Example 1. Bounding the doublet–quartet gap: BeN at 1.23 Å, in def2-SVP

BeN, with its nuclei 1.23 Å apart along z. We keep 7 electrons in 21 localized ROHF/def2-SVP orbitals of the doublet, and freeze 4 core electrons. Filled in Hartree–Fock: 1 = σ(Be–N), 2 = πx(Be–N), 3 = sp(N). Half filled: 4 = πy(Be–N). Empty: 5 = sp(Be), 6 = πx*(Be–N), 7 = πy*(Be–N), 8 = σ*(Be–N). Outer (empty, and beyond the valence shells): 9–12 = s, px, py, pz on Be; 13–21 = s, px, py, pz, dxy, dyz, dz², dxz, dx²−y² on N.

H is the Hamiltonian in these orbitals, defined by its integrals rounded to doubles, and E(doublet) and E(quartet) are its lowest energies at those spins, in this finite basis and not the continuum. Energies are in millihartree, measured from the Hartree–Fock energy, rounded to −68.78271 hartree. Hartree–Fock means the solution that our iterations reach, which need not be the lowest. Bounds are proved, rounding errors included, and other numbers are only computed. The bounds on each energy are rounded outwards, and their sums and differences come from the printed numbers. A solve can stop short of its optimum, usually by under 0.1 millihartree, so two solves of the same program can differ slightly. We want D = E(quartet) − E(doublet).

On the diagonal of the Fock matrix, the highest occupied orbitals are πx(Be–N)↓ at −341, πx(Be–N)↑ at −364 and sp(N)↓ at −391, and the lowest empty ones are sp(Be)↑ at −17, sp(Be)↓ at −8 and πy(Be–N)↓ at 117. For E(quartet), the part of Hartree–Fock below is played by a low determinant that we get from it by removing 2↓ and adding 5↑.

A lower bound L comes from a semidefinite program that writes H − L as a sum of squares, plus terms that vanish at this electron number and spin. The P, Q and G conditions supply the squares O†O in which O is a sum of terms a_p a_q (P), of terms a†_p a†_q (Q), or of terms a†_p a_q and a constant (G). The T2′ condition supplies (C + u)†(C + u) + (C + v)(C + v)†, whose three-body parts cancel. Here C is a sum of cubic terms a†_p a_q a_r, and u and v are sums of single annihilators. We take the state with S_z = S, and use the terms of T2′ that change S_z by ½. The dual program minimizes the energy over one- and two-electron density matrices that give the vanishing terms a zero mean and no allowed square a negative one. No real state need have these relaxed density matrices. A square's mean is a quadratic form in its coefficients, so each condition says that this form's matrix has no negative eigenvalue. To write it, we normal-order the terms with respect to Hartree–Fock, and count distinct products of spin-orbital operators as orthonormal.

Upper bounds come from selected-CI trial states. For each energy we try two or more choices of orbitals and starting point, suggested by a rough solve with T2′ in full, and keep the most promising.

Errors don't cancel when we bound each energy separately: a lower bound on D needs lower bounds on the energies that it adds and upper bounds on those that it subtracts. We first compute a series of bounds on each energy, from cheap to costly. To see which of them matter for D, we then start from the cheapest and bring in the others one at a time. Each step goes where the slack is, as judged from the bounds already in use. We estimate each energy as its trial state's plus the second-order perturbation correction, and a bound's slack as its distance from that estimate. If a lower bound passes the estimate, we measure the slack from that bound instead. Where a second-order correction has too many terms to sum, we estimate it from a random sample of them. Until the sign of D is proved, we aim to prove the sign of its present estimate. A lower bound is raised by allowing T2′ on more index triples pqr, with any u and v. Occupied means filled or half filled in Hartree–Fock, and outer orbitals are the empty ones beyond the valence shells. We give the lowest eigenvalue of that T2′ matrix at the previous lower bound's relaxed density matrices, in thousandths. A negative eigenvalue is a violation, and any above −0.05 is shown as 0.

We start with the smallest trial states, and the lower bounds from P, Q and G alone:
energy | determinants | in | upper bound | correction | estimate | lower bound
E(doublet) | 3,000 | natural orbitals | −186.34 | −6.11 | −192.45 | −233.17
E(quartet) | 2,000 | natural orbitals | −154.22 | −3.61 | −157.83 | −196.63
So D ≥ −196.63 + 186.34 = −10.29 and D ≤ −154.22 + 233.17 = 78.95, and we estimate D ≈ 34.62.

Step 1, aiming to prove D > 0. The slack that we can reduce is 6.11 above E(doublet) and 38.80 below E(quartet).
We take the next lower bound on E(quartet), which allows T2′ on the 1325 triples with at least two indices occupied, where the lowest eigenvalue is −16.3. Then E(quartet) ≥ −172.48, which gains 24.15.
So D ≥ −172.48 + 186.34 = 13.86.

That proves that the doublet lies below the quartet. We go on to narrow the interval.

Step 2. The slack that we can reduce is 40.72 below E(doublet), 6.11 above E(doublet), 14.65 below E(quartet) and 3.61 above E(quartet).
We take the next lower bound on E(doublet), which allows T2′ on the 880 triples with at least two indices occupied, where the lowest eigenvalue is −10.8. Then E(doublet) ≥ −213.32, which gains 19.85.
So D ≤ −154.22 + 213.32 = 59.10.

Step 3. The slack that we can reduce is 20.87 below E(doublet), 6.11 above E(doublet), 14.65 below E(quartet) and 3.61 above E(quartet).
We take the next lower bound on E(doublet), which allows T2′ on the 3192 triples with q or r occupied, where the lowest eigenvalue is −9.4. Then E(doublet) ≥ −197.31, which gains 16.01.
So D ≤ −154.22 + 197.31 = 43.09.

Step 4. The slack that we can reduce is 4.86 below E(doublet), 6.11 above E(doublet), 14.65 below E(quartet) and 3.61 above E(quartet).
We take the next lower bound on E(quartet), which allows T2′ on the 3885 triples with q or r occupied, where the lowest eigenvalue is −4.8. Then E(quartet) ≥ −162.37, which gains 10.11.
So D ≥ −162.37 + 186.34 = 23.97.

Step 5. The slack that we can reduce is 4.86 below E(doublet), 6.11 above E(doublet), 4.54 below E(quartet) and 3.61 above E(quartet).
We take the next trial state for E(doublet), of about 60,000 determinants. Then E(doublet) ≤ −191.87, which gains 5.53, and the correction of −0.26 makes the estimate −192.13.
So D ≥ −162.37 + 191.87 = 29.50.

Step 6. The slack that we can reduce is 5.18 below E(doublet), 0.26 above E(doublet), 4.54 below E(quartet) and 3.61 above E(quartet).
We take the next lower bound on E(doublet), which allows T2′ on all 9261 triples, where the lowest eigenvalue is −4.4. Then E(doublet) ≥ −193.61, which gains 3.70.
So D ≤ −154.22 + 193.61 = 39.39.

Step 7. The slack that we can reduce is 0.26 above E(doublet), 4.54 below E(quartet) and 3.61 above E(quartet).
We take the next lower bound on E(quartet), which allows T2′ on all 9261 triples, where the lowest eigenvalue is −3.2. Then E(quartet) ≥ −159.13, which gains 3.24.
So D ≥ −159.13 + 191.87 = 32.74.

Step 8. The slack that we can reduce is 0.26 above E(doublet) and 3.61 above E(quartet).
We take the next trial state for E(quartet), of about 20,000 determinants. Then E(quartet) ≤ −157.65, which gains 3.43, and the correction of −0.37 makes the estimate −158.02.
So D ≤ −157.65 + 193.61 = 35.96.

Step 9. The slack that we can reduce is 0.26 above E(doublet) and 0.37 above E(quartet).
We take the next trial state for E(quartet), of about 390,000 determinants. Then E(quartet) ≤ −158.03, which gains 0.38, and the correction of 0.00 makes the estimate −158.03.
So D ≤ −158.03 + 193.61 = 35.58.

Step 10. The slack that we can reduce is 0.26 above E(doublet).
We take the next trial state for E(doublet), of about 300,000 determinants. Then E(doublet) ≤ −192.10, which gains 0.23, and the correction of −0.01 makes the estimate −192.11.
So D ≥ −159.13 + 192.10 = 32.97.

In the end 32.97 ≤ D ≤ 35.58, which is about 0.90 to 0.97 eV. The estimated slack that remains is 2.60 in the lower bounds and 0.01 in the upper bounds.

From the best trial state for E(doublet) to that for E(quartet), the occupations that change most are πx(Be–N) by −0.97, sp(Be) by +0.96, sp(N) by +0.95 and πy(Be–N) by −0.94.

Example 2. Bounding the doublet–quartet gap: NC···H···N=CH₂ with H1 1.10 Å from C2 and 1.72 Å from N4, in STO-3G

The definitions and methods carry over from above, with every symbol now referring to this example.

The reacting complex NC···H···N=CH₂, with H1 1.10 Å from C2 and 1.72 Å from N4, in a straight line. Its nuclei are fixed at these points, in Å:
H1 0.291 −0.345 0
C2 0.104 −1.429 0
N3 −0.089 −2.55 0
N4 0.583 1.35 0
C5 −0.434 2.073 0
H6 −1.476 1.735 0
H7 −0.288 3.147 0
We keep 21 electrons in 19 localized ROHF/STO-3G orbitals of the doublet, and freeze 8 core electrons. Filled in Hartree–Fock: 1 = σ(H1–C2), 2 = σ(C2–N3), 3 = π(C2–N3), 4 = πz(C2–N3), 5 = sp(N3), 6 = sp(N4), 7 = σ(N4–C5), 8 = πz(N4–C5), 9 = σ(C5–H6), 10 = σ(C5–H7). Half filled: 11 = p(N4). Empty: 12 = σ*(H1–C2), 13 = σ*(C2–N3), 14 = π*(C2–N3), 15 = πz*(C2–N3), 16 = σ*(N4–C5), 17 = πz*(N4–C5), 18 = σ*(C5–H6), 19 = σ*(C5–H7).

Energies are in millihartree, measured from the Hartree–Fock energy, rounded to −183.90222 hartree. We want D = E(quartet) − E(doublet).

On the diagonal of the Fock matrix, the highest occupied orbitals are π(C2–N3)↑ at −422, πz(C2–N3)↑ at −422 and π(C2–N3)↓ at −422, and the lowest empty ones are p(N4)↓ at 234, πz*(N4–C5)↑ at 254 and πz*(N4–C5)↓ at 273. For E(quartet), the part of Hartree–Fock below is played by a low determinant that we get from it by removing 8↓ and adding 17↑.

Occupied means filled or half filled in Hartree–Fock.

We start with the smallest trial states, and the lower bounds from P, Q and G alone:
energy | determinants | in | upper bound | correction | estimate | lower bound
E(doublet) | 999 | localized orbitals | −255.69 | −41.48 | −297.17 | −368.16
E(quartet) | 2,000 | localized orbitals | −76.89 | −9.41 | −86.30 | −149.67
So D ≥ −149.67 + 255.69 = 106.02 and D ≤ −76.89 + 368.16 = 291.27, and we estimate D ≈ 210.87.

That already proves that the doublet lies below the quartet. We go on to narrow the interval.

Step 1. The slack that we can reduce is 70.99 below E(doublet), 41.48 above E(doublet), 63.37 below E(quartet) and 9.41 above E(quartet).
We take the next lower bound on E(doublet), which allows T2′ on the 2299 triples with q and r occupied, where the lowest eigenvalue is −21.6. Then E(doublet) ≥ −332.48, which gains 35.68.
So D ≤ −76.89 + 332.48 = 255.59.

Step 2. The slack that we can reduce is 35.31 below E(doublet), 41.48 above E(doublet), 63.37 below E(quartet) and 9.41 above E(quartet).
We take the next lower bound on E(quartet), which allows T2′ on the 2736 triples with q and r occupied, where the lowest eigenvalue is −25.7. Then E(quartet) ≥ −116.21, which gains 33.46.
So D ≥ −116.21 + 255.69 = 139.48.

Step 3. The slack that we can reduce is 35.31 below E(doublet), 41.48 above E(doublet), 29.91 below E(quartet) and 9.41 above E(quartet).
We take the next trial state for E(doublet), of about 20,000 determinants. Then E(doublet) ≤ −295.90, which gains 40.21, and the correction of −3.42 makes the estimate −299.32.
So D ≥ −116.21 + 295.90 = 179.69.

Step 4. The slack that we can reduce is 33.16 below E(doublet), 3.42 above E(doublet), 29.91 below E(quartet) and 9.41 above E(quartet).
We take the next lower bound on E(doublet), which allows T2′ on the 5643 triples with q or r occupied, where the lowest eigenvalue is −19.3. Then E(doublet) ≥ −306.48, which gains 26.00.
So D ≤ −76.89 + 306.48 = 229.59.

Step 5. The slack that we can reduce is 7.16 below E(doublet), 3.42 above E(doublet), 29.91 below E(quartet) and 9.41 above E(quartet).
We take the next lower bound on E(quartet), which allows T2′ on the 5928 triples with q or r occupied, where the lowest eigenvalue is −18.5. Then E(quartet) ≥ −93.40, which gains 22.81.
So D ≥ −93.40 + 295.90 = 202.50.

Step 6. The slack that we can reduce is 7.16 below E(doublet), 3.42 above E(doublet), 7.10 below E(quartet) and 9.41 above E(quartet).
We take the next trial state for E(quartet), of about 9,900 determinants. Then E(quartet) ≤ −83.45, which gains 6.56, and the correction of −3.86 makes the estimate −87.31.
So D ≤ −83.45 + 306.48 = 223.03.

Step 7. The slack that we can reduce is 7.16 below E(doublet), 3.42 above E(doublet), 6.09 below E(quartet) and 3.86 above E(quartet).
We take the next lower bound on E(doublet), which allows T2′ on all 6859 triples, where the lowest eigenvalue is −1.6. Then E(doublet) ≥ −302.44, which gains 4.04.
So D ≤ −83.45 + 302.44 = 218.99.

Step 8. The slack that we can reduce is 3.42 above E(doublet), 6.09 below E(quartet) and 3.86 above E(quartet).
We take the next lower bound on E(quartet), which allows T2′ on all 6859 triples, where the lowest eigenvalue is −1.6. Then E(quartet) ≥ −89.80, which gains 3.60.
So D ≥ −89.80 + 295.90 = 206.10.

Step 9. The slack that we can reduce is 3.42 above E(doublet) and 3.86 above E(quartet).
We take the next trial state for E(quartet), of about 99,000 determinants. Then E(quartet) ≤ −86.87, which gains 3.42, and the correction of −0.87 makes the estimate −87.74.
So D ≤ −86.87 + 302.44 = 215.57.

Step 10. The slack that we can reduce is 3.42 above E(doublet) and 0.87 above E(quartet).
We take the next trial state for E(doublet), of about 100,000 determinants. Then E(doublet) ≤ −298.57, which gains 2.67, and the correction of −1.17 makes the estimate −299.74.
So D ≥ −89.80 + 298.57 = 208.77.

Step 11. The slack that we can reduce is 1.17 above E(doublet) and 0.87 above E(quartet).
We take the next trial state for E(doublet), of about 500,000 determinants. Then E(doublet) ≤ −299.49, which gains 0.92, and the correction of −0.30 makes the estimate −299.79.
So D ≥ −89.80 + 299.49 = 209.69.

Step 12. The slack that we can reduce is 0.30 above E(doublet) and 0.87 above E(quartet).
We take the next trial state for E(quartet), of about 2 million determinants. Then E(quartet) ≤ −87.75, which gains 0.88, and the correction of −0.06 makes the estimate −87.81.
So D ≤ −87.75 + 302.44 = 214.69.

Step 13. The slack that we can reduce is 0.30 above E(doublet).
We take the next trial state for E(doublet), of about 2.5 million determinants. Then E(doublet) ≤ −299.74, which gains 0.25, and the correction of −0.06 makes the estimate −299.80.
So D ≥ −89.80 + 299.74 = 209.94.

In the end 209.94 ≤ D ≤ 214.69, which is about 5.71 to 5.84 eV. The estimated slack that remains is 4.63 in the lower bounds and 0.12 in the upper bounds.

From the best trial state for E(doublet) to that for E(quartet), the occupations that change most are πz(N4–C5) by −0.88 and πz*(N4–C5) by +0.88.

Example 3. Bounding the vertical ionization energy: NiNH₂ (quartet), in 6-31G

The definitions and methods carry over from above, with every symbol now referring to this example.

NiNH₂. Its nuclei are fixed at these points, in Å:
Ni 0 0 −0.465
N 0 0 1.315
H3 0 0.836 1.9
H4 0 −0.836 1.9
We keep 17 electrons in 30 localized ROHF/6-31G orbitals of the quartet, and freeze 20 core electrons. Filled in Hartree–Fock: 1 = dyz(Ni), 2 = dxy(Ni), 3 = d(Ni), 4 = σ(Ni–N), 5 = px(N), 6 = σ(N–H3), 7 = σ(N–H4). Half filled: 8 = d′(Ni), 9 = dxz(Ni), 10 = σ*(Ni–N). Empty: 11 = σ*(N–H3), 12 = σ*(N–H4). Outer (empty, and beyond the valence shells): 13–24 = s, px, py, pz, px′, py′, pz′, dxy, dyz, dz², dxz, dx²−y² on Ni; 25–28 = s, px, py, pz on N; 29 = s on H3; 30 = s on H4.

H is the Hamiltonian in these orbitals, defined by its integrals rounded to doubles, and E(17) is its lowest quartet energy with 17 electrons and E(16) its lowest triplet energy with 16, in this finite basis and not the continuum. Energies are in millihartree, measured from the Hartree–Fock energy, rounded to −1562.19425 hartree. We want D = E(16) − E(17), and take the triplet for E(16) because small trial states put it below the quintet.

On the diagonal of the Fock matrix, the highest occupied orbitals are σ*(Ni–N)↑ at −311, px(N)↓ at −361 and px(N)↑ at −384, and the lowest empty ones are σ*(Ni–N)↓ at 109, outer px(Ni)↑ at 192 and outer py(Ni)↑ at 199. For E(16), the part of Hartree–Fock below is played by a low determinant that we get from it by removing 10↑.

Occupied means filled or half filled in Hartree–Fock, and outer orbitals are the empty ones beyond the valence shells.

We start with the smallest trial states, and the lower bounds from P, Q and G alone:
energy | determinants | in | upper bound | correction | estimate | lower bound
E(17) | 1,000 | localized orbitals | −198.61 | −64.70 | −263.31 | −355.44
E(16) | 3,000 | natural orbitals | 31.02 | −51.94 | −20.92 | −103.34
So D ≥ −103.34 + 198.61 = 95.27 and D ≤ 31.02 + 355.44 = 386.46, and we estimate D ≈ 242.39.

That already proves that removing an electron to leave a triplet costs energy. We go on to narrow the interval.

Step 1. The slack that we can reduce is 92.13 below E(17), 64.70 above E(17), 82.42 below E(16) and 51.94 above E(16).
We take the next lower bound on E(17), which allows T2′ on the 3000 triples with q and r occupied, where the lowest eigenvalue is −56.8. Then E(17) ≥ −310.04, which gains 45.40.
So D ≤ 31.02 + 310.04 = 341.06.

Step 2. The slack that we can reduce is 46.73 below E(17), 64.70 above E(17), 82.42 below E(16) and 51.94 above E(16).
We take the next lower bound on E(16), which allows T2′ on the 2430 triples with q and r occupied, where the lowest eigenvalue is −36.4. Then E(16) ≥ −69.33, which gains 34.01.
So D ≥ −69.33 + 198.61 = 129.28.

Step 3. The slack that we can reduce is 46.73 below E(17), 64.70 above E(17), 48.41 below E(16) and 51.94 above E(16).
We take the next trial state for E(17), of about 20,000 determinants. Then E(17) ≤ −243.72, which gains 45.11, and the correction of −14.16 makes the estimate −257.88.
So D ≥ −69.33 + 243.72 = 174.39.

Step 4. The slack that we can reduce is 52.16 below E(17), 14.16 above E(17), 48.41 below E(16) and 51.94 above E(16).
We take the next lower bound on E(17), which allows T2′ on the 9504 triples with at most one outer index, where the lowest eigenvalue is −17.2. Then E(17) ≥ −287.95, which gains 22.09.
So D ≤ 31.02 + 287.95 = 318.97.

Step 5. The slack that we can reduce is 30.07 below E(17), 14.16 above E(17), 48.41 below E(16) and 51.94 above E(16).
We take the next trial state for E(16), of about 60,000 determinants. Then E(16) ≤ −2.81, which gains 33.83, and the correction of −14.97 makes the estimate −17.78.
So D ≤ −2.81 + 287.95 = 285.14.

Step 6. The slack that we can reduce is 30.07 below E(17), 14.16 above E(17), 51.55 below E(16) and 14.97 above E(16).
We take the next lower bound on E(16), which allows T2′ on the 9504 triples with at most one outer index, where the lowest eigenvalue is −27.1. Then E(16) ≥ −40.40, which gains 28.93.
So D ≥ −40.40 + 243.72 = 203.32.

Step 7. The slack that we can reduce is 30.07 below E(17), 14.16 above E(17), 22.62 below E(16) and 14.97 above E(16).
We take the next lower bound on E(17), which allows T2′ on all 27000 triples, where the lowest eigenvalue is −9.6. Then E(17) ≥ −268.56, which gains 19.39.
So D ≤ −2.81 + 268.56 = 265.75.

Step 8. The slack that we can reduce is 14.16 above E(17), 22.62 below E(16) and 14.97 above E(16).
We take the next lower bound on E(16), which allows T2′ on all 27000 triples, where the lowest eigenvalue is −7.4. Then E(16) ≥ −24.84, which gains 15.56.
So D ≥ −24.84 + 243.72 = 218.88.

Step 9. The slack that we can reduce is 14.16 above E(17) and 14.97 above E(16).
We take the next trial state for E(16), of about 1.2 million determinants. Then E(16) ≤ −13.84, which gains 11.03, and the correction of −3.30 makes the estimate −17.14.
So D ≤ −13.84 + 268.56 = 254.72.

Step 10. The slack that we can reduce is 14.16 above E(17) and 3.30 above E(16).
We take the next trial state for E(17), of about 200,000 determinants. Then E(17) ≤ −254.70, which gains 10.98, and the correction of −6.67 makes the estimate −261.37.
So D ≥ −24.84 + 254.70 = 229.86.

Step 11. The slack that we can reduce is 6.67 above E(17) and 3.30 above E(16).
We take the next trial state for E(17), of about 1 million determinants. Then E(17) ≤ −259.47, which gains 4.77, and the correction of −3.86 makes the estimate −263.33.
So D ≥ −24.84 + 259.47 = 234.63.

Step 12. The slack that we can reduce is 3.86 above E(17) and 3.30 above E(16).
We take the next trial state for E(17), of about 3 million determinants. Then E(17) ≤ −261.41, which gains 1.94, and the correction of −1.96 makes the estimate −263.37.
So D ≥ −24.84 + 261.41 = 236.57.

Step 13. The slack that we can reduce is 3.30 above E(16).
We take the next trial state for E(16), of about 3 million determinants. Then E(16) ≤ −15.24, which gains 1.40, and the correction of −2.13 makes the estimate −17.37.
So D ≤ −15.24 + 268.56 = 253.32.

In the end 236.57 ≤ D ≤ 253.32, which is about 6.44 to 6.89 eV. The estimated slack that remains is 12.66 in the lower bounds and 4.09 in the upper bounds.

From the best trial state for E(17) to that for E(16), the occupations that change most are σ*(Ni–N) by −0.89, px(N) by −0.20 and dxz(Ni) by +0.20.

Example 4. Bounding the vertical ionization energy: CuCl₄⁻ (singlet), in the valence orbitals of 6-31G

The definitions and methods carry over from above, with every symbol now referring to this example.

CuCl₄⁻, square planar at the metal. Its nuclei are fixed at these points, in Å:
Cu 0 0 0
Cl2 2.15 0 0
Cl3 −2.15 0 0
Cl4 0 2.15 0
Cl5 0 −2.15 0
We keep 40 electrons in 22 localized RHF/6-31G valence orbitals, freeze 58 core electrons and leave out everything beyond the span of the intrinsic atomic orbitals (built on a minimal ANO-RCC basis, with no 4p shell on Cu). Filled in Hartree–Fock: 1 = dxy(Cu), 2 = dyz(Cu), 3 = dxz(Cu), 4 = dz²(Cu), 5 = σ(Cu–Cl2), 6 = σ(Cu–Cl3), 7 = σ(Cu–Cl4), 8 = σ(Cu–Cl5), 9 = s(Cl2), 10 = pz(Cl2), 11 = py(Cl2), 12 = s(Cl3), 13 = pz(Cl3), 14 = py(Cl3), 15 = s(Cl4), 16 = pz(Cl4), 17 = px(Cl4), 18 = s(Cl5), 19 = pz(Cl5), 20 = px(Cl5). Empty: 21 = s(Cu), 22 = dx²−y²(Cu) + px(Cl2) − px(Cl3) − py(Cl4) + py(Cl5).

H is the Hamiltonian in these orbitals, defined by its integrals rounded to doubles, and E(40) is its lowest singlet energy with 40 electrons and E(39) its lowest doublet energy with 39, in this finite basis and not the continuum. Energies are in millihartree, measured from the Hartree–Fock energy, rounded to −3476.66082 hartree. We want D = E(39) − E(40).

On the diagonal of the Fock matrix, the highest occupied orbitals are py(Cl2) at −302, py(Cl3) at −302 and px(Cl4) at −302, and the lowest empty ones are dx²−y²(Cu) + px(Cl2) − px(Cl3) − py(Cl4) + py(Cl5) at 91 and s(Cu) at 354. For E(39), the part of Hartree–Fock below is played by a low determinant that we get from it by removing 14↓.

For a singlet we use the doublet part of T2′, in which C has spin ½, and otherwise its terms that change S_z by ½, in the state with S_z = S.

Occupied means filled or half filled in Hartree–Fock.

We start with the smallest trial states, and the lower bounds from P, Q and G alone:
energy | determinants | in | upper bound | correction | estimate | lower bound
E(40) | 999 | localized orbitals | −81.02 | −0.54 | −81.56 | −83.94
E(39) | 2,000 | natural orbitals | 116.49 | −1.98 | 114.51 | 105.73
So D ≥ 105.73 + 81.02 = 186.75 and D ≤ 116.49 + 83.94 = 200.43, and we estimate D ≈ 196.07.

That already proves that removing an electron to leave a doublet costs energy. We go on to narrow the interval.

Step 1. The slack that we can reduce is 2.38 below E(40), 0.54 above E(40), 8.78 below E(39) and 1.98 above E(39).
We take the next lower bound on E(39), which allows T2′ on the 10400 triples with at least two indices occupied, where the lowest eigenvalue is −32.0. Then E(39) ≥ 110.91, which gains 5.18.
So D ≥ 110.91 + 81.02 = 191.93.

Step 2. The slack that we can reduce is 2.38 below E(40), 0.54 above E(40), 3.60 below E(39) and 1.98 above E(39).
We take the next lower bound on E(39), which allows T2′ on all 10648 triples, where the lowest eigenvalue is −5.6. Then E(39) ≥ 113.48, which gains 2.57.
So D ≥ 113.48 + 81.02 = 194.50.

Step 3. The slack that we can reduce is 2.38 below E(40), 0.54 above E(40) and 1.98 above E(39).
We take the next lower bound on E(40), which allows T2′ on the 10400 triples with at least two indices occupied, where the lowest eigenvalue is −3.5. Then E(40) ≥ −82.50, which gains 1.44.
So D ≤ 116.49 + 82.50 = 198.99.

Step 4. The slack that we can reduce is 0.94 below E(40), 0.54 above E(40) and 1.98 above E(39).
We take the next trial state for E(39), of about 40,000 determinants. Then E(39) ≤ 114.28, which gains 2.21, and the correction of 0.00 makes the estimate 114.28.
So D ≤ 114.28 + 82.50 = 196.78.

Step 5. The slack that we can reduce is 0.94 below E(40) and 0.54 above E(40).
We take the next lower bound on E(40), which allows T2′ on all 10648 triples, where the lowest eigenvalue is −2.5. Then E(40) ≥ −81.76, which gains 0.74.
So D ≤ 114.28 + 81.76 = 196.04.

Step 6. The slack that we can reduce is 0.54 above E(40).
We take the next trial state for E(40), of about 16,000 determinants. Then E(40) ≤ −81.63, which gains 0.61, and the correction of 0.00 makes the estimate −81.63.
So D ≥ 113.48 + 81.63 = 195.11.

In the end 195.11 ≤ D ≤ 196.04, which is about 5.31 to 5.33 eV. The estimated slack that remains is 0.93 in the lower bounds and 0.00 in the upper bounds.

From the best trial state for E(40) to that for E(39), the occupations that change most are py(Cl2) by −0.25, py(Cl3) by −0.25, px(Cl4) by −0.25, px(Cl5) by −0.25 and dx²−y²(Cu) + px(Cl2) − px(Cl3) − py(Cl4) + py(Cl5) by +0.15.